The one-dimensional exponential model of [He–H–H–H–H]³⁺

Three electrons on a continuous line repel by w(r) = exp(−r/2), in atomic units. Fixed nuclei of charges 2, 1, 1, 1 and 1 at x = −6.25, −2.25, 0.25, 2.25 and 6.25 attract each with v(x) = −2 exp(−|x + 6.25|/2) − exp(−|x + 2.25|/2) − exp(−|x − 0.25|/2) − exp(−|x − 2.25|/2) − exp(−|x − 6.25|/2). E is the lowest doublet, and E′ the lowest quartet. Nuclear repulsion is not included.

Bounds, including those on v and orbital energies, are rounded outwards (lower ones down, upper ones up). Gaps come from the printed numbers.

Cutting the line at ±14 with Neumann conditions can only lower E, and v ≥ −0.046 outside. With one, two or three electrons out there, their repulsion dropped and the rest bounded as below, the energy is at least −2.954 − 0.046 = −3.000, −1.533 − 2 × 0.046 = −1.625 or −3 × 0.046 = −0.138. So a lower bound for |x| < 14 holds on the whole line, up to −3.000.

At the nuclei, v(−6.25) = −2 − exp(−2) − exp(−3.25) − exp(−4.25) − exp(−6.25) = −2.190, v(−2.25) = −2 exp(−2) − 1 − exp(−1.25) − exp(−2.25) − exp(−4.25) = −1.677, v(0.25) = −2 exp(−3.25) − exp(−1.25) − 1 − exp(−1) − exp(−3) = −1.782, v(2.25) = −2 exp(−4.25) − exp(−2.25) − exp(−1) − 1 − exp(−2) = −1.637 and v(6.25) = −2 exp(−6.25) − exp(−4.25) − exp(−3) − exp(−2) − 1 = −1.203. Inside the cuts, orbitals 1 to 4 have energies of at least −1.533, −1.480, −1.254, −1.006. Dropping w gives E ≥ −2 × 1.533 − 1.480 = −4.546.

A preliminary trial state gives E ≤ −3.94. Bazley's inequality w ≥ P[P(w + c)⁻¹P]⁻¹P − c holds for any projection P and shift c > 0. If P keeps the orbital products with energy under the cutoff −3.94 + 3c, all others stay at or above −3.94, and a finite matrix gives the bound. Projected singly, the pairs in the orbitals (1,1,2), even or odd under exchange, would trade means for harmonic means:
pair | number | ⟨w⟩ | 1/⟨1/(w + 0.1)⟩ − 0.1
(1,1) even | 1 | 0.551 | 0.363
(1,2) odd | 1.5 | 0.147 − 0.075 ≈ 0.072 | 0.054
(1,2) even | 0.5 | 0.147 + 0.075 ≈ 0.222 | 0.094
First order is about −4.546 + 0.551 + 1.5 × 0.072 + 0.5 × 0.222 ≈ −3.776. The cutoff −3.64 keeps 24 doublets and gives −3.957. The best trial state's main configurations in the first eight orbitals have these uncertified weights.
orbitals | energy | in that matrix's lowest state | in the best trial state
(1,2,2) | −1.533 − 2 × 1.480 = −4.493 | 0.5970 | 0.5891
(1,1,2) | −2 × 1.533 − 1.480 = −4.546 | 0.2099 | 0.1919
(1,3,3) | −1.533 − 2 × 1.254 = −4.041 | 0.0640 | 0.0710
(1,2,4) | −1.533 − 1.480 − 1.006 = −4.019 | 0.0648 | 0.0697
(1,1,3) | −2 × 1.533 − 1.254 = −4.320 | 0.0141 | 0.0141
(2,2,3) | −2 × 1.480 − 1.254 = −4.214 | 0.0117 | 0.0122
(2,3,3) | −1.480 − 2 × 1.254 = −3.988 | 0.0101 | 0.0103
all others | – | 0.0284 | 0.0417

Rayleigh–Ritz with walls at ±14 gives upper bounds, and gaps are relative to w's effect, 0.596.
c | cutoff | Neumann states | lower | upper | gap | time
0.1 | −3.64 | 24 | −3.957 | −3.940 | 2.9% | 40 ms
0.3 | −3.04 | 81 | −3.9517 | −3.9494 | 0.39% | 50 ms
0.5 | −2.44 | 201 | −3.9509 | −3.9498 | 0.18% | 70 ms
1 | −0.94 | 903 | −3.95039 | −3.95001 | 0.064% | 0.56 s
So −3.95039 ≤ E ≤ −3.95001. Removing electrons in turn (the least spin is lowest, by Lieb–Mattis) leaves [He–H–H–H–H]⁴⁺ in [−2.95310, −2.95308], costing 0.99691 to 0.99731, then [He–H–H–H–H]⁵⁺ in [−1.53287, −1.53285], costing 1.42021 to 1.42025.

The same method encloses the other state.
state | bound without w (inside the cuts) | main orbitals and weight | lower | upper | minus E
lowest quartet | −4.267 | (1,2,3), 89% | −3.879243 | −3.879205 | [0.070767, 0.071185]

Moving the five nuclei gives:
spacings | nuclear repulsion | that plus E | E′ − E
3, 1.5, 1, 3 | 2.6012 | [−2.4763, −2.4750] | [0.26362, 0.26496]
3.5, 2, 1.5, 3.5 | 1.8464 | [−2.57836, −2.57769] | [0.14093, 0.14182]
4, 2.5, 2, 4 | 1.339778 | [−2.61062, −2.61023] | [0.070767, 0.071185]
4.5, 3, 2.5, 4.5 | 0.9886 | [−2.61401, −2.61359] | [0.03471, 0.03520]
5.5, 4, 3.5, 5.5 | 0.5575 | [−2.5925, −2.5897] | [0.01458, 0.01743]
So along this path the total has a local minimum between (4, 2.5, 2, 4) and (5.5, 4, 3.5, 5.5).